Exactly solvable pieces for the spin-1/2 Heisenberg model on a modulated triangular lattice, J = (−1/4, 1, 1/4, 2/3)

Spins 1/2 sit on an infinite triangular lattice with a periodic pattern of couplings. Its 2D cell has four sites (A1 to A4), and A3(1,1) is A3 shifted by (1,1) cells. Each cell's twelve bonds form four symmetry classes:
class 1, J₁ = −1/4: A1–A4, A2–A3(1,1) (making dimers)
class 2, J₂ = 1: A1–A2, A1–A2(−1,0), A3–A4, A3–A4(−1,0) (making chains)
class 3, J₃ = 1/4: A1–A4(−1,0), A2–A3(0,1) (making dimers)
class 4, J₄ = 2/3: A1–A3, A1–A3(0,1), A2–A4, A2–A4(0,1) (making chains)
H = Σ J Sᵢ·Sⱼ counts each bond once, with ħ = 1. Bound the ground-state energy per site, e.

Decimal bounds are rounded outwards (lower ones down, upper ones up). Gaps and percentages come from the printed numbers.

Let cₖ be the mean of ⟨S·S⟩ over class k. The classes have 1/2, 1, 1/2 and 1 bonds per site, so e = −(1/8)c₁ + c₂ + (1/8)c₃ + (2/3)c₄. An operator inequality on a small piece, averaged over its symmetry copies, constrains c₁, c₂, c₃ and c₄ in any state. Minimizing e under such constraints gives a lower bound. A piece's sites are numbered as listed, and a sum of spins shares its letter with its quantum number.

Single bonds allow −3/4 ≤ c₁, c₂, c₃, c₄ ≤ 1/4, so e ≥ −11/8, with the optimum c = (1/4, −3/4, −3/4, −3/4).

Stars.
(a) On the three-arm star {A1, A2, A2(−1,0), A4(−1,0)}, K = S₂+S₃+S₄ and T = S₁+K give S₁·K = (1/2)T(T+1) − (1/2)K(K+1) − 3/8, with minimum −5/4 at (K, T) = (3/2, 1) (next −3/4 at (1/2, 0), then 1/4 at (1/2, 1)). Its bonds 1–2, 1–3 (class 2) and 1–4 (class 3) give 2c₂ + c₃ ≥ −5/4, which the last optimum's −9/4 violates.
(b) The three-arm star {A1, A2, A3, A2(−1,0)} has the levels of (a). Its bonds 1–2, 1–4 (class 2) and 1–3 (class 4) give 2c₂ + c₄ ≥ −5/4, which the last optimum's −9/4 violates.
(c) On the four-arm star {A1, A2, A3, A2(−1,0), A3(0,1)}, K = S₂+S₃+S₄+S₅ and T = S₁+K give S₁·K = (1/2)T(T+1) − (1/2)K(K+1) − 3/8, with minimum −3/2 at (K, T) = (2, 3/2) (next −1 at (1, 1/2), then 0 at (0, 1/2)). Its bonds 1–2, 1–4 (class 2) and 1–3, 1–5 (class 4) give 2c₂ + 2c₄ ≥ −3/2, which the last optimum's −3 violates.
By c₁ ≤ 1/4, (a), (b) and (c), e = (1/8)(−c₁) + (1/8)(2c₂ + c₃) + (1/12)(2c₂ + c₄) + (7/24)(2c₂ + 2c₄) ≥ −1/32 − 5/32 − 5/48 − 7/16 = −35/48, now at c = (1/4, −1/2, −1/4, −1/4).

Simplices.
(d) On the triangle {A1, A3, A4(−1,0)}, T = S₁+S₂+S₃ gives S₁·S₂ + S₁·S₃ + S₂·S₃ = (1/2)T(T+1) − 9/8, with minimum −3/4 at T = 1/2 (next 3/4 at 3/2). Its bonds 2–3 (class 2), 1–3 (class 3) and 1–2 (class 4) give c₂ + c₃ + c₄ ≥ −3/4, which the last optimum's −1 violates.
By c₁ ≤ 1/4, (b), (c) and (d), e = (1/8)(−c₁) + (1/3)(2c₂ + c₄) + (5/48)(2c₂ + 2c₄) + (1/8)(c₂ + c₃ + c₄) ≥ −1/32 − 5/12 − 5/32 − 3/32 = −67/96, now at c = (1/4, −1/2, 0, −1/4).

Complete multipartite pieces gain nothing, as c = (1/4, −1/2, 0, −1/4) still satisfies all 3 inequalities kept for these pieces, which aren't listed here.

Pieces with weighted inner bonds.
(e) On the tailed triangle {A1, A2(−1,0), A2, A3(0,1)}, K = S₃+S₄, L = S₂+K and T = S₁+L give 2S₁·L + S₃·S₄ = T(T+1) − L(L+1) + (1/2)K(K+1) − 3/2, with minimum −9/4 at (K, L, T) = (0, 1/2, 0) and (1, 3/2, 1) (next −5/4 at (1, 1/2, 0)). Its bonds 1–2, 1–3 (class 2), 3–4 (class 3) and 1–4 (class 4), counted with their weights, give 4c₂ + c₃ + 2c₄ ≥ −9/4, which the last optimum's −5/2 violates.
By c₁ ≤ 1/4, (b), (c) and (e), e = (1/8)(−c₁) + (1/12)(2c₂ + c₄) + (1/6)(2c₂ + 2c₄) + (1/8)(4c₂ + c₃ + 2c₄) ≥ −1/32 − 5/48 − 1/4 − 9/32 = −2/3, now at c = (1/4, −1/2, 1/4, −1/4).

Trial states give upper bounds.
Put A2 and A3 down and A1 and A4 up in every cell. Then 0 of 2, 4 of 4, 0 of 2 and 4 of 4 bonds are antiparallel, so c = (1/4, −1/4, 1/4, −1/4) and e ≤ −5/12 < −0.4166.
On each antiparallel bond, with i up and j down, now apply exp(−2iθ SˣᵢSʸⱼ), and write s = sin θ, u = cos θ. These gates commute, and a partner of spin S shortens a site's mean spin by u^(2S). Summing 2S over a site's partners gives m = 4. With g = uᵐ⁻¹, a gated bond's ⟨S·S⟩ is multiplied by gᵢgⱼ + s(gᵢ + gⱼ), and any other's by u^(2S) for each partner that its ends don't share:
  c₁ = (1/4)u⁴
  c₂ = −(1/4)u⁶ − (1/2)su³
  c₃ = (1/4)u⁴
  c₄ = −(1/4)u⁶ − (1/2)su³
At s = 0.27, c ≈ (0.2149, −0.3197, 0.2149, −0.3197) and e ≤ −0.5328.
Or isolate the bonds {A1, A2} and {A3, A4}, repeated in every cell. Rotation-averaged ground states make all other bonds vanish. So e ≤ (−2 × 3/4)/4 = −3/8 = −0.375.

Each row keeps the pieces above it, except in the last column. Gaps run from the exact fractions above to the −0.5328 of the gated state, relative to its magnitude.
pieces added | inequalities kept for these pieces (the strongest for each left side) | e ≥ | gap | e ≥ from these and single bonds
single bonds | 8 | −1.3750 | 158% | −1.3750
stars | 28 | −0.7292 | 37% | −0.7292
simplices | 2 | −0.6980 | 31% | −0.9167
complete multipartite pieces | 3 | −0.6980 | 31% | −1.0417
pieces with weighted inner bonds | 162 | −0.6667 | 25% | −0.6667
The last column also rests on:
  2c₂ + 2c₄ ≥ −2, from equal weights on the square {A1, A4, A2, A3} (opposite corners first)
  c₁ + 4c₂ + 4c₄ ≥ −11/4, from weights 2 (1–2, 1–3, 1–4, 1–5) and 1 (4–5) on the 5-site piece {A1, A2, A3, A2(−1,0), A3(0,1)}
  for simplices, e = (1/8)(−c₁) + (1/3)c₂ + (13/24)(−c₃) + (2/3)(c₂ + c₃ + c₄) ≥ −1/32 − 1/4 − 13/96 − 1/2 = −11/12
  for complete multipartite pieces, e = (1/8)(−c₁) + (1/3)c₂ + (1/8)c₃ + (1/3)(2c₂ + 2c₄) ≥ −1/32 − 1/4 − 3/32 − 2/3 = −25/24
  for pieces with weighted inner bonds, e = (5/24)(−c₁) + (1/24)(−c₃) + (1/6)(4c₂ + c₃ + 2c₄) + (1/12)(c₁ + 4c₂ + 4c₄) ≥ −5/96 − 1/96 − 3/8 − 11/48 = −2/3
Of the inequalities kept in all rows together, 188 aren't printed above, as no bound in the table needs them.

So −0.6667 ≤ e ≤ −0.5328. The gated state leaves slack 0.0351 in c₁ ≤ 1/4, 0.2909 in (b), 0.2212 in (c) and 0.5467 in (e). Multiplied by 1/8, 1/12, 1/6 and 1/8, that is 3%, 18%, 28% and 51% of the gap of 0.1339. With e ≤ −0.5328, single bonds and the lettered inequalities force c₂ ≤ −0.004; c₃ ≥ −0.292.